Exactly solvable pieces for the spin-1/2 Heisenberg model on the plaquette square lattice, J = (1, 3/4)

Spins 1/2 sit on the infinite plaquette square lattice. Its 2D cell has four sites (A1 to A4), and A2(0,−1) is A2 shifted by (0,−1) cells. Each cell's eight bonds form two symmetry classes:
class 1, J₁ = 1: A1–A2, A1–A4, A2–A3, A3–A4 (making squares)
class 2, J₂ = 3/4: A1–A2(0,−1), A1–A4(−1,0), A2–A3(−1,0), A3–A4(0,1) (making squares)
H = Σ J Sᵢ·Sⱼ counts each bond once, with ħ = 1. Bound the ground-state energy per site, e.

Decimal bounds are rounded outwards (lower ones down, upper ones up). Gaps and percentages come from the printed numbers.

Let cₖ be the mean of ⟨S·S⟩ over class k. The classes have 1 and 1 bonds per site, so e = c₁ + (3/4)c₂. An operator inequality on a small piece, averaged over its symmetry copies, constrains c₁ and c₂ in any state. Minimizing e under such constraints gives a lower bound. A piece's sites are numbered as listed, and a sum of spins shares its letter with its quantum number.

Single bonds allow −3/4 ≤ c₁, c₂ ≤ 1/4, so e ≥ −21/16, with the optimum c = (−3/4, −3/4).

Stars.
(a) On the three-arm star {A1, A2, A4, A2(0,−1)}, K = S₂+S₃+S₄ and T = S₁+K give S₁·K = (1/2)T(T+1) − (1/2)K(K+1) − 3/8, with minimum −5/4 at (K, T) = (3/2, 1) (next −3/4 at (1/2, 0), then 1/4 at (1/2, 1)). Its bonds 1–2, 1–3 (class 1) and 1–4 (class 2) give 2c₁ + c₂ ≥ −5/4, which the last optimum's −9/4 violates.
(b) On the four-arm star {A1, A2, A4, A2(0,−1), A4(−1,0)}, K = S₂+S₃+S₄+S₅ and T = S₁+K give S₁·K = (1/2)T(T+1) − (1/2)K(K+1) − 3/8, with minimum −3/2 at (K, T) = (2, 3/2) (next −1 at (1, 1/2), then 0 at (0, 1/2)). Its bonds 1–2, 1–3 (class 1) and 1–4, 1–5 (class 2) give 2c₁ + 2c₂ ≥ −3/2, which the last optimum's −3 violates.
By (a) and (b), e = (1/4)(2c₁ + c₂) + (1/4)(2c₁ + 2c₂) ≥ −5/16 − 3/8 = −11/16, now at c = (−1/2, −1/4).

Complete multipartite pieces.
(c) On the square {A1, A3, A2, A4} (opposite corners first), K = S₁+S₂, L = S₃+S₄ and T = K+L give K·L = (1/2)T(T+1) − (1/2)L(L+1) − (1/2)K(K+1), with minimum −2 at (K, L, T) = (1, 1, 0) (next −1 at (1, 1, 1)). Its four bonds of class 1 give 4c₁ ≥ −2, which the last optimum's −2 just meets.
They gain nothing, as c = (−1/2, −1/4) still satisfies all 3 inequalities kept for these pieces. The others are 2c₁ + 2c₂ ≥ −2, from equal weights on the square {A1, A3(−1,0), A2, A4(−1,0)} (opposite corners first); and 4c₂ ≥ −2, from equal weights on the square {A1, A3(−1,−1), A2(0,−1), A4(−1,0)} (opposite corners first).

Trial states give upper bounds.
Put A2 and A4 down and A1 and A3 up in every cell. Then 4 of 4 and 4 of 4 bonds are antiparallel, so c = (−1/4, −1/4) and e ≤ −7/16 = −0.4375.
On each antiparallel bond, with i up and j down, now apply exp(−2iθ SˣᵢSʸⱼ), and write s = sin θ, u = cos θ. These gates commute, and a partner of spin S shortens a site's mean spin by u^(2S). Summing 2S over a site's partners gives m = 4. With g = uᵐ⁻¹, a gated bond's ⟨S·S⟩ is multiplied by gᵢgⱼ + s(gᵢ + gⱼ):
  c₁ = −(1/4)u⁶ − (1/2)su³
  c₂ = −(1/4)u⁶ − (1/2)su³
At s = 0.27, c ≈ (−0.31972, −0.31972) and e ≤ −0.5595.
Or isolate the square {A1, A3, A2, A4}, repeated in every cell. Rotation-averaged ground states make all other bonds vanish. On {A1, A3, A2, A4}, the levels are those of (c). So e ≤ (−2)/4 = −1/2 = −0.5.

Each row keeps the pieces above it, except in the last column. Gaps run from the exact fractions above to the −0.5595 of the gated state, relative to its magnitude.
pieces added | inequalities kept for these pieces (the strongest for each left side) | e ≥ | gap | e ≥ from these and single bonds
single bonds | 4 | −1.3125 | 135% | −1.3125
stars | 5 | −0.6875 | 23% | −0.6875
complete multipartite pieces | 3 | −0.6875 | 23% | −0.8750
The last column also rests on:
  for complete multipartite pieces, e = (1/16)(4c₁) + (3/8)(2c₁ + 2c₂) ≥ −1/8 − 3/4 = −7/8
Of the inequalities kept in all rows together, three aren't printed above, as no bound in the table needs them.

So −0.6875 ≤ e ≤ −0.5595. The gated state leaves slack 0.2908 in (a) and 0.2211 in (b). Multiplied by 1/4 and 1/4, that is 57% and 43% of the gap of 0.1280. With e ≤ −0.5595, single bonds and the lettered inequalities force −0.500 ≤ c₁ ≤ 0.003; c₂ ≤ −0.079.

Varying J₂ alone also uses:
  c₁ + 2c₂ ≥ −5/4, from equal weights on the three-arm star {A1, A2, A2(0,−1), A4(−1,0)}
The bound is then a broken line:
J₂ | optimal c | e ≥
0 to 1 | (−1/2, −1/4) | −1/2 − (1/4)J₂
1 to 2 | (−1/4, −1/2) | −1/4 − (1/2)J₂